A three-state model of the dipole moment μ_z of chlorosilane, bounded by hand

Chlorosilane, H₃SiCl, has Si–Cl in that order along the threefold axis z, and one H in the yz plane. It has Si–H = 1.49 Å, Si–Cl = 2.08 Å and ∠HSiCl = 109°. Take the Coulomb Hamiltonian Ĥ of 14 electrons (20 more are frozen) in 9 orbitals: 7a₁² 8a₁² 3e⁴ 9a₁² 4e⁴ of Hartree–Fock (RHF) in cc-pVDZ, and the lowest 2 of the 4 virtual combinations closest to the STO-3G space. A is the dipole moment μ_z, Σqz over all charges q, about the centre of nuclear charge (in D).

Keep only the RHF determinant Φ and the normalized parts 9a₁² → 10a₁² of ĤΦ and 9a₁ → 10a₁ of AΦ. In that order, rounding defines a finite model. With rows separated by semicolons, the energy above Φ's, in 0.01 Eh, is
H = [0, 7, 0; 7, 112, 9; 0, 9, 58],
and A = −1.711 + 0.1B, with
B = [0, 0, 52; 0, 66, 52; 52, 52, 33].
Enclose ⟨B⟩ in the lowest eigenvector ψ of H, whose eigenvalue is E₀. Bounds are rounded outwards.

The bounds on s² and 2sΔ, and the second proof's energy U, are rounded up before they are used. Widths and the percentage come from the printed numbers.

Without its first row and column, H has Gershgorin discs that start at 112 − 9 = 103 and 58 − 9 = 49. By interlacing, its second eigenvalue is at least β = 49. The discs of B give −71 ≤ B ≤ 137. A trial vector with mean energy U and variance σ² is within an angle of ψ whose sine s obeys s² ≤ σ²/(σ² + (β − U)²). If B has mean b and variance Δ² in it, splitting ψ along and across it gives b − 2sΔ − s²(b + 71) ≤ ⟨B⟩ ≤ b + 2sΔ + s²(137 − b).

Φ itself has U = b = 0, σ² = 7² = 49 and Δ² = 52² = 2704. So s² ≤ 49/(49 + 49²) ≈ 0.0200, 2sΔ ≤ 14.8, and ⟨B⟩ lies in [−17, 18].

First-order perturbation theory gives (1, −7/112, 0/58), and 20 times that rounds to v = (20, −1, 0). Then v·v = 401, Hv = (−7, 28, −9) and Bv = (0, −66, 988), so U = −168/401 ≈ −0.41895, σ² = 914/401 − U² ≈ 2.1038, b = 66/401 ≈ 0.165 and Δ² = 980500/401 − b² ≈ 2445. So s² ≤ 2.1038/(2.1038 + 49.419²) ≈ 0.000861, 2sΔ ≤ 2.91, and ⟨B⟩ lies in [−2.9, 3.2].

Correcting each entry but the first by its residual over H_ii − U gives (20, −1 − 27.6/112.4, 9/58.4), and 5 times that rounds to v = (100, −6, 1). Then v·v = 10037, Hv = (−42, 37, 4) and Bv = (52, −344, 4921), so U = −4418/10037 ≈ −0.440171, σ² = 3149/10037 − U² ≈ 0.11999, b = 12185/10037 ≈ 1.214 and Δ² = 24337281/10037 − b² ≈ 2423. So s² ≤ 0.11999/(0.11999 + 49.44²) ≈ 4.91×10⁻⁵, 2sΔ ≤ 0.690, and ⟨B⟩ lies in [0.5, 2.0].

Correcting each entry but the first by its residual over H_ii − U gives (100, −6 − 34.4/112.4, 1 − 4.4/58.4), and 5 times that rounds to v = (500, −32, 5). Then v·v = 251049, Hv = (−224, −39, 2) and Bv = (260, −1852, 24501), so U = −110742/251049 ≈ −0.4411171, σ² = 51701/251049 − U² ≈ 0.011356, b = 311769/251049 ≈ 1.242 and Δ² = 603796505/251049 − b² ≈ 2404. So s² ≤ 0.011356/(0.011356 + 49.441²) ≈ 4.65×10⁻⁶, 2sΔ ≤ 0.212, and ⟨B⟩ lies in [1.02, 1.46].

A second proof needs no gap. If H + λB − L is positive, its mean in ψ gives λ⟨B⟩ ≥ L − E₀ ≥ L − U, with U = −0.44111 from the last v. Each L is just under the lowest eigenvalue of H + λB, found numerically, at the best of 12 round λ of each sign. For λ = 0.002 and L = −0.43899 that matrix is [0.43899, 7, 0.104; 7, 112.57099, 9.104; 0.104, 9.104, 58.50499]. Eliminating from the last row up, exactly but shown rounded, leaves [0.438805, 6.983816; 6.983816, 111.154311], and finally 0.438805 − 6.983816²/111.154311 ≈ 1×10⁻⁵. All pivots are positive, so ⟨B⟩ ≥ (−0.43899 + 0.44111)/0.002 = 1.06.

For λ = −0.002 and L = −0.44381 that matrix is [0.44381, 7, −0.104; 7, 112.31181, 8.896; −0.104, 8.896, 58.37781]. Eliminating from the last row up, exactly but shown rounded, leaves [0.443625, 7.015848; 7.015848, 110.956178], and finally 0.443625 − 7.015848²/110.956178 ≈ 7×10⁻⁶. All pivots are positive, so ⟨B⟩ ≤ (−0.44381 + 0.44111)/(−0.002) = 1.35.

The second proof's interval is 1.5 times narrower than the first proof's best. Together they put ⟨B⟩ in [1.06, 1.35], and this model's ⟨A⟩ in [−1.605, −1.576] D. Diagonalization (uncertified) gives E₀ = −0.44122, a second eigenvalue of 56.6 against β = 49, and ⟨B⟩ = 1.206, of whose size the width is 24%. With all ¹A′ states of these orbitals, ⟨A⟩ would be −1.55; the bounds cover neither the truncation nor the rounding.